Temple and Schur bounds for Fe₄ as a sulfide-bridged cubane

Sites 1, 2, 3 are Fe²⁺ (s = 2); site 4 is Fe³⁺ (s = 5/2). H = Σ J Sᵢ·Sⱼ over 6 bonds (model values, cm⁻¹):
J = 280 on 2–4
J = 250 on 1–4, 3–4
J = 50 on 1–2, 1–3
J = 40 on 2–3
Bound E(S), the lowest energy of total spin S, and find the ground state's spin.

Bounds are rounded outwards (lower ones down, upper ones up), and the squared elements w and the terms of Schur's sum are rounded up. Errors and differences come from the printed numbers.

With S(…) summing spins, H is H₀ = 40 S₂·S₃ + 50 S₁·S(2,3) + 250 S(1,2,3)·S₄ plus V = 30 S₂·S₄. If S(2,3) and S(1,2,3) have spins a and b, H₀ has Kambe's levels ε = −5 a(a+1) − 100 b(b+1) + 125 S(S+1) − 1483.75. Also 30 S₂·S₄ ≥ −30×2×(5/2 + 1) = −210.

By Weyl, a sector's nth level is at least its nth ε − 210; ρ is this bound for n = 2. Its first Kambe state has ⟨H⟩ = η ≥ E, where each bond of V adds J × projection factors × the dot product of the groups it joins. V's squared elements w to other states follow from 6j symbols, and only nonzero ones are listed. Temple gives E ≥ η − Σw/(ρ − η) if η < ρ. The Schur complement gives E ≥ L if L < ρ and Σ w/(ε − 210 − L) ≤ η − L.

S = 7/2, 18 multiplets: (a, b) = (4, 6) at ε = −3815, (4, 5) at −2615, (3, 5) at −2575, (4, 4) at −1615, …
  η = −3815 + 30×(1/3)×(−35/2) = −3990, and ρ = −2825.
  To (4, 5) at −2615: w = 30²×455/792 < 517.05
  To (3, 5) at −2575: w = 30²×455/264 < 1551.2
  Temple: E ≥ −3990 − 2068.25/1165 ≥ −3991.78.
  Schur: L = −3991.73 works, as 517.05/1166.73 + 1551.2/1206.73 ≤ 0.4432 + 1.2855 = 1.7287 ≤ 1.73.

S = 5/2, 18 multiplets: (a, b) = (4, 5) at ε = −3490, (3, 5) at −3450, (4, 4) at −2490, (3, 4) at −2450, …
  η = −3490 + 30×(11/30)×(−15) = −3655, and ρ = −3660.
  To (3, 5) at −3450: w = 30²×3/4 = 675
  To (4, 4) at −2490: w = 30²×7/8 = 787.5
  To (3, 4) at −2450: w = 30²×11/8 = 1237.5
  Temple fails, as η ≥ ρ.
  Schur: L = −3684.53 works, as 675/24.53 + 787.5/984.53 + 1237.5/1024.53 ≤ 27.518 + 0.8 + 1.208 = 29.526 ≤ 29.53.

Diagonalization certifies −3991.57686 ≤ E(7/2) ≤ −3991.57685. Errors from that upper end, relative to η − E ≈ −3990 + 3991.57685 = 1.57685, with Schur and Ritz keeping the lowest Kambe states exactly:
  Weyl: ≥ −4025 (2120%)
  Temple: ≥ −3991.78 (13%)
  1 state: ≥ −3991.73 (9.7%), ≤ −3990 (100%)
  2 states: ≥ −3991.677 (6.4%), ≤ −3990.41 (74%)
  3 states: ≥ −3991.57713 (0.018%), ≤ −3991.5735 (0.21%)
  5 states: ≥ −3991.57699 (<0.01%), ≤ −3991.5750 (0.12%)
Second-order perturbation theory, −3990 − 517.05/1200 − 1551.2/1240 ≈ −3991.68, is too low by 6.5% of η − E.

For other spins Weyl gives E(3/2) ≥ −3325 from (4, 4), E(1/2) ≥ −2900 from (4, 3), E(9/2) ≥ −2900 from (4, 6), and no less for the rest. So S = 7/2 is lowest, by between −3684.53 + 3991.57685 = 307.04685 and −3655 + 3991.57686 = 336.57686 cm⁻¹.